Energy bounds for the spin-½ transverse-field Ising chain with bonds from the substitution A → ABAB, B → A

An infinite chain has spins Sₙ of length ½ (ħ = 1). A bond of type A adds −SˣₙSˣₙ₊₁ to H, and one of type B adds −0.25 SˣₙSˣₙ₊₁. Each site adds −0.5 Sᶻₙ. The letters are those of the infinite word that A → ABAB, B → A generates. Bound the ground-state energy per site, e.

Bounds are rounded outwards (lower ones down, upper ones up). Gaps come from the printed bounds.

The word begins ABABAABABAABABABABAABABA. The letter counts transform by [[2, 1], [2, 0]], with leading eigenvalue 1 + √3, so A and B have frequencies √3/3 and (3 − √3)/3. Counting longer words in the substituted ones gives theirs likewise. Share each term equally among the windows of three spins that hold it. H is the sum of the windows' operators, so e is at least the mean of their lowest levels.

bonds | frequency | operator | lowest level
AA | (−3 + 2√3)/3 | −0.5 Sˣ₁Sˣ₂ − 0.5 Sˣ₂Sˣ₃ − (1/6) Sᶻ₁ − (1/6) Sᶻ₂ − (1/6) Sᶻ₃ | −0.33955
AB | (3 − √3)/3 | −0.5 Sˣ₁Sˣ₂ − 0.125 Sˣ₂Sˣ₃ − (1/6) Sᶻ₁ − (1/6) Sᶻ₂ − (1/6) Sᶻ₃ | −0.29514
BA | (3 − √3)/3 | −0.125 Sˣ₁Sˣ₂ − 0.5 Sˣ₂Sˣ₃ − (1/6) Sᶻ₁ − (1/6) Sᶻ₂ − (1/6) Sᶻ₃ | −0.29514

So e ≥ −0.3021.

On four spins equal shares give −0.2976. Shares may depend on the word, if they still add up along the chain. These optimized and rounded ones do better:

bonds | frequency | operator | lowest level
AAB | (−3 + 2√3)/3 | −0.3 Sˣ₁Sˣ₂ − 0.7 Sˣ₂Sˣ₃ − 0.15 Sˣ₃Sˣ₄ − 0.1 Sᶻ₁ − 0.2 Sᶻ₂ − 0.4 Sᶻ₃ | −0.4256
ABA | (3 − √3)/3 | 0 | 0
BAA | (−3 + 2√3)/3 | −0.1 Sˣ₁Sˣ₂ − 0.7 Sˣ₂Sˣ₃ − 0.3 Sˣ₃Sˣ₄ − 0.4 Sᶻ₂ − 0.3 Sᶻ₃ − 0.1 Sᶻ₄ | −0.4599
BAB | 2 − √3 | −0.1 Sˣ₁Sˣ₂ − Sˣ₂Sˣ₃ − 0.15 Sˣ₃Sˣ₄ − 0.5 Sᶻ₂ − 0.5 Sᶻ₃ | −0.5680

So e ≥ −0.2892.

From above, cut the chain into blocks in symmetrized ground states, so that cut bonds average to zero. For example, open blocks have ground energies −0.559 for A, −0.504 for B, −1.128 for AAB, −1.123 for ABA and −1.068 for BAB. Optimized cuts give e ≤ −0.274 for blocks of up to 2 spins, −0.2851 for 4, −0.2859 for 6, −0.28632 for 8, −0.28650 for 10, −0.28660 for 12 and −0.28666 for 14. With up to six, the main blocks are ABAA (48% of the spins), AABA (29%) and ABABA (17%). After 7 substitutions A and B become blocks of 1552 and 568 spins that tile the chain with the frequencies of A and B. On them, matrix-product states of bond dimension 16 have energies of at most −445.48 and −162.98, so the mean energy over the mean length gives e ≤ −0.28701.

In the optimized lower bounds below, each window may pass to the next any operator on their common spins, which can beat the shares printed above. A gap is the distance to −0.28701, as a fraction of |e| ≈ 0.28701.

spins | words | equal shares | gap | optimized | gap | time
3 | 3 | −0.3021 | 5.3% | −0.2919 | 1.7% | 0.06 s
4 | 4 | −0.2976 | 3.7% | −0.2883 | 0.45% | 0.1 s
5 | 5 | −0.2951 | 2.8% | −0.28764 | 0.22% | 0.2 s
6 | 6 | −0.2936 | 2.3% | −0.28720 | 0.066% | 0.9 s

Hence −0.28720 ≤ e ≤ −0.28701. The lower bound comes from the optimized windows of six spins in this table, by a separate certificate that is not printed.